Rotating before bounding: the Majorana–Hubbard model on a graph of six sites and seven bonds

The γᵢ are Hermitian, with γᵢγⱼ + γⱼγᵢ = 2δᵢⱼ, and act on 8 states, of both fermion parities. A string is a Hermitian product such as iγ₁γ₂, and squares to 1. Enclose the lowest eigenvalue E₀ of
  (a) H = iγ₁γ₂ − iγ₁γ₃ − iγ₂γ₃ − iγ₃γ₄ − iγ₃γ₅ − iγ₄γ₆ − iγ₅γ₆ + 2γ₃γ₄γ₅γ₆
  (b) H = −iγ₁γ₂ − iγ₁γ₃ − iγ₂γ₃ + 3iγ₃γ₄ + 3iγ₃γ₅ − iγ₄γ₆ − iγ₅γ₆ + 3γ₃γ₄γ₅γ₆

Bounds, including intermediate ones, are rounded outwards (lower ones down, upper ones up). Percentages come from the rounded numbers as printed.

(a) A sum Σ aP of mutually anticommuting strings squares to Σ a², so it is at least −√(Σ a²). Splitting the terms into such groups,
  −iγ₁γ₃ − iγ₂γ₃ + 2γ₃γ₄γ₅γ₆ ≥ −√(1 + 1 + 4) = −√6
  −iγ₃γ₄ − iγ₃γ₅ ≥ −√(1 + 1) = −√2
  −iγ₄γ₆ − iγ₅γ₆ ≥ −√(1 + 1) = −√2
  iγ₁γ₂ ≥ −1
and E₀ ≥ −1 − 2√2 − √6 ≥ −6.2780.

A unitary U = exp(iθG/2) keeps the spectrum but changes this bound, so G and θ can be chosen to improve it. A string P that anticommutes with G becomes U†PU = cP + i·sPG, where c = cos θ and s = sin θ. G = iγ₄γ₅ with c = 0.6, s = −0.8 sends
  −iγ₃γ₄ → −(3i/5)γ₃γ₄ − (4i/5)γ₃γ₅, −iγ₃γ₅ → −(3i/5)γ₃γ₅ + (4i/5)γ₃γ₄, −iγ₄γ₆ → −(3i/5)γ₄γ₆ − (4i/5)γ₅γ₆, −iγ₅γ₆ → −(3i/5)γ₅γ₆ + (4i/5)γ₄γ₆
and gives H′ = iγ₁γ₂ − iγ₁γ₃ − iγ₂γ₃ + (i/5)γ₃γ₄ − (7i/5)γ₃γ₅ + (i/5)γ₄γ₆ − (7i/5)γ₅γ₆ + 2γ₃γ₄γ₅γ₆.

Grouping again,
  iγ₁γ₂ ≥ −1
  −iγ₁γ₃ − iγ₂γ₃ + 2γ₃γ₄γ₅γ₆ ≥ −2.45
  (i/5)γ₃γ₄ + (i/5)γ₄γ₆ ≥ −0.283
  −(7i/5)γ₃γ₅ − (7i/5)γ₅γ₆ ≥ −1.98
so E₀ ≥ −5.713.

For an upper bound, use the original H and start from the state with iγ₁γ₂ = −1, iγ₃γ₄ = iγ₅γ₆ = 1. Apply U in turn for
  G = iγ₁γ₃, c₁ = 24/25, s₁ = 7/25
  G = iγ₁γ₄, c₂ = 24/25, s₂ = 7/25
Only products of the fixed strings have nonzero means in the starting state, so ⟨iγ₁γ₂⟩ = ⟨γ₃γ₄γ₅γ₆⟩ = −c₁c₂ = −576/625, ⟨iγ₁γ₃⟩ = c₁s₂ = 168/625, ⟨iγ₂γ₃⟩ = s₁ = 7/25, ⟨iγ₃γ₄⟩ = c₁c₂ = 576/625, ⟨iγ₃γ₅⟩ = ⟨iγ₄γ₆⟩ = 0, ⟨iγ₅γ₆⟩ = 1. This gives ⟨H⟩ = −576/625 − 168/625 − 7/25 − 576/625 − 1 + 2·(−576/625) = −5.2352.

Hence −5.713 ≤ E₀ ≤ −5.2352, a gap of 9.1% of the trial energy's depth below the spectrum's mean (at 0). Numerically (uncertified) E₀ ≈ −5.2582, so the lower bound has 95% of the slack.

(b) Grouping the terms,
  −iγ₁γ₃ − iγ₂γ₃ + 3iγ₃γ₄ + 3iγ₃γ₅ ≥ −√(1 + 1 + 9 + 9) = −2√5
  −iγ₄γ₆ − iγ₅γ₆ ≥ −√(1 + 1) = −√2
  −iγ₁γ₂ + 3γ₃γ₄γ₅γ₆ ≥ −4 (term by term)
and E₀ ≥ −4 − √2 − 2√5 ≥ −9.8864.

G = iγ₃γ₆ with c = 0.96, s = 0.28 sends
  −iγ₁γ₃ → −(24i/25)γ₁γ₃ + (7i/25)γ₁γ₆, −iγ₂γ₃ → −(24i/25)γ₂γ₃ + (7i/25)γ₂γ₆, 3iγ₃γ₄ → (72i/25)γ₃γ₄ + (21i/25)γ₄γ₆, 3iγ₃γ₅ → (72i/25)γ₃γ₅ + (21i/25)γ₅γ₆, −iγ₄γ₆ → −(24i/25)γ₄γ₆ + (7i/25)γ₃γ₄, −iγ₅γ₆ → −(24i/25)γ₅γ₆ + (7i/25)γ₃γ₅
and gives H′ = −iγ₁γ₂ − (24i/25)γ₁γ₃ + (7i/25)γ₁γ₆ − (24i/25)γ₂γ₃ + (7i/25)γ₂γ₆ + (79i/25)γ₃γ₄ − (3i/25)γ₄γ₆ + (79i/25)γ₃γ₅ − (3i/25)γ₅γ₆ + 3γ₃γ₄γ₅γ₆.

Grouping again,
  −iγ₁γ₂ ≥ −1
  −(24i/25)γ₁γ₃ − (24i/25)γ₂γ₃ + (79i/25)γ₃γ₄ + (79i/25)γ₃γ₅ ≥ −4.671
  (7i/25)γ₁γ₆ + (7i/25)γ₂γ₆ + 3γ₃γ₄γ₅γ₆ ≥ −3.027
  −(3i/25)γ₄γ₆ − (3i/25)γ₅γ₆ ≥ −0.17
so E₀ ≥ −8.868.

For an upper bound, use the original H and start from the state with iγ₁γ₂ = iγ₄γ₆ = 1, iγ₃γ₅ = −1. Apply U for
  G = iγ₄γ₅, c₁ = 15/17, s₁ = −8/17
Then ⟨iγ₁γ₂⟩ = 1, ⟨iγ₁γ₃⟩ = ⟨iγ₂γ₃⟩ = 0, ⟨iγ₃γ₄⟩ = ⟨iγ₅γ₆⟩ = s₁ = −8/17, ⟨iγ₃γ₅⟩ = −c₁ = −15/17, ⟨iγ₄γ₆⟩ = c₁ = 15/17, ⟨γ₃γ₄γ₅γ₆⟩ = −1. This gives ⟨H⟩ = −1 + 3·(−8/17) + 3·(−15/17) − 15/17 + 8/17 + 3·(−1) = −144/17 ≤ −8.4705.

Hence −8.868 ≤ E₀ ≤ −8.4705, a gap of 4.7% of the trial energy's depth below the spectrum's mean (at 0). Numerically E₀ ≈ −8.6023, so the lower bound has 67% of the slack.